Sums of squares for the domain-wall-conserving Ising chain

Each site n ∈ ℤ has a spin ½, with Pauli matrices Xₙ, Yₙ, Zₙ, and

H = Σₙ [−Zₙ + XₙZₙ₊₁Xₙ₊₂ + XₙXₙ₊₁ − Xₙ].

Bound the ground-state energy per site, e, by writing H as a constant plus squares.

Bounds are rounded outwards (lower ones down, upper ones up), but values after ≈ are rounded to the nearest. Gaps come from the printed numbers.

Term by term, e ≥ −4. Anticommuting terms do better: (−Z₁ + X₁Z₂X₃ + X₁X₂)² = 3, which leaves −X₁, so e ≥ −√3 − 1 ≥ −2.733.

A square A†A has a nonnegative mean, and a Pauli string's lies in [−1, 1]. Write ≃ for equality once summed over translates.
A = 5 − X₁ − 3Z₁ − X₂ + 3X₁X₂ + 3X₁Z₂X₃ has A†A = 54 − 16X₁ − 30Z₁ − 16X₂ + 32X₁X₂ + 6Z₁X₂ − 6Z₂X₃ + 30X₁Z₂X₃ ≃ 54 − 32X₁ − 30Z₁ + 32X₁X₂ + 30X₁Z₂X₃.
The summand of H is then ≃ 0.03125 A†A − 1.6875 − 0.0625 Z₁ + 0.0625 X₁Z₂X₃, so e ≥ −1.6875 − 0.0625 − 0.0625 = −1.8125.

A better choice:
B = 9 − 3Z₂ + 9iX₁Y₂ − 8Y₁Y₂ − 3X₂X₃ + 8X₂Z₃X₄ has B†B = 308 − 144Z₁ − 54Z₂ − 54X₁X₂ − 144Y₁Y₂ − 54X₂X₃ + 54X₁Z₂X₃ + 144X₂Z₃X₄ − 144X₁Z₂Z₃X₄ ≃ 308 − 198Z₁ − 108X₁X₂ − 144Y₁Y₂ + 198X₁Z₂X₃ − 144X₁Z₂Z₃X₄.
C = 11 − 4X₂ − 6Z₂ − 4X₃ − 6iX₁Y₂ + 11X₂X₃ + 6iX₂Y₃ + 6X₂Z₃X₄ has C†C = 418 − 176X₂ − 132Z₂ − 176X₃ − 132Z₃ + 72X₁X₂ − 48X₁Z₂ + 274X₂X₃ + 48X₂Z₃ + 72Y₂Y₃ + 48Z₂X₃ + 72X₃X₄ − 48Z₃X₄ + 132X₁Z₂X₃ + 132X₂Z₃X₄ + 72X₁Z₂Z₃X₄ ≃ 418 − 352X₁ − 264Z₁ + 418X₁X₂ + 72Y₁Y₂ + 264X₁Z₂X₃ + 72X₁Z₂Z₃X₄.
The summand of H is then ≃ (1/726) B†B + (1/363) C†C − 52/33 − (1/33) X₁ − (1/363) X₁X₂, so e ≥ −52/33 − 1/33 − 1/363 = −584/363 ≈ −1.6088.

Matrix-product states of bond dimension χ give e ≤ −1.466 (χ = 2), −1.482 (χ = 4), −1.486 (χ = 8) and −1.487 (χ = 16 to 32). From its unrounded means, the best has ⟨B†B⟩ = 47 and ⟨C†C⟩ = 9.3. With their weights these contribute 0.065 + 0.026 = 0.091 to its excess of about 0.122 over −584/363, and the leftover strings the rest. The best product state found has −1.276, which puts the correlation energy at about 0.211. Gaps to −1.487 below are fractions of that.

A semidefinite program finds the best squares built from all strings, of limited length, in a window of sites, with leftover terms of H bounded by their size:

most factors | most sites spanned | window | strings | e ≥ | gap | time
1 | 1 | 4 | 13 | −2.454 | 458% | 0.01 s
1 | 1 | 12 | 37 | −2.436 | 450% | 0.03 s
2 | 2 | 4 | 40 | −1.565 | 37% | 0.03 s
2 | 2 | 10 | 112 | −1.533 | 22% | 0.3 s
2 | 3 | 6 | 100 | −1.537 | 24% | 0.2 s
3 | 3 | 4 | 112 | −1.555 | 32% | 0.1 s
3 | 3 | 6 | 208 | −1.536 | 23% | 3 s
2 | 3 | 10 | 184 | −1.515 | 13% | 3 s

So −1.515 ≤ e ≤ −1.487. The lower bound comes from the row (2, 3, 10), by a separate certificate that is not printed. The row (2, 2, 10) falls from −1.533 to −1.557 when the squares may not use Xₙ anywhere, −1.555 without XₙXₙ₊₁, −1.547 without XₙYₙ₊₁, −1.547 without YₙXₙ₊₁, −1.546 without the identity, −1.539 without Yₙ, −1.536 without XₙZₙ₊₁ and −1.536 without ZₙXₙ₊₁. Other strings, which it uses no more than these, were not tested.

uncertified mean | best row's optimum | trial state
Zₙ | 0.578 | 0.541
XₙZₙ₊₁Xₙ₊₂ | −0.544 | −0.548
XₙXₙ₊₁ | −0.287 | −0.293
Xₙ | 0.106 | 0.106
YₙYₙ₊₁ | 0.310 | 0.265
XₙZₙ₊₁Zₙ₊₂Xₙ₊₃ | 0.282 | 0.270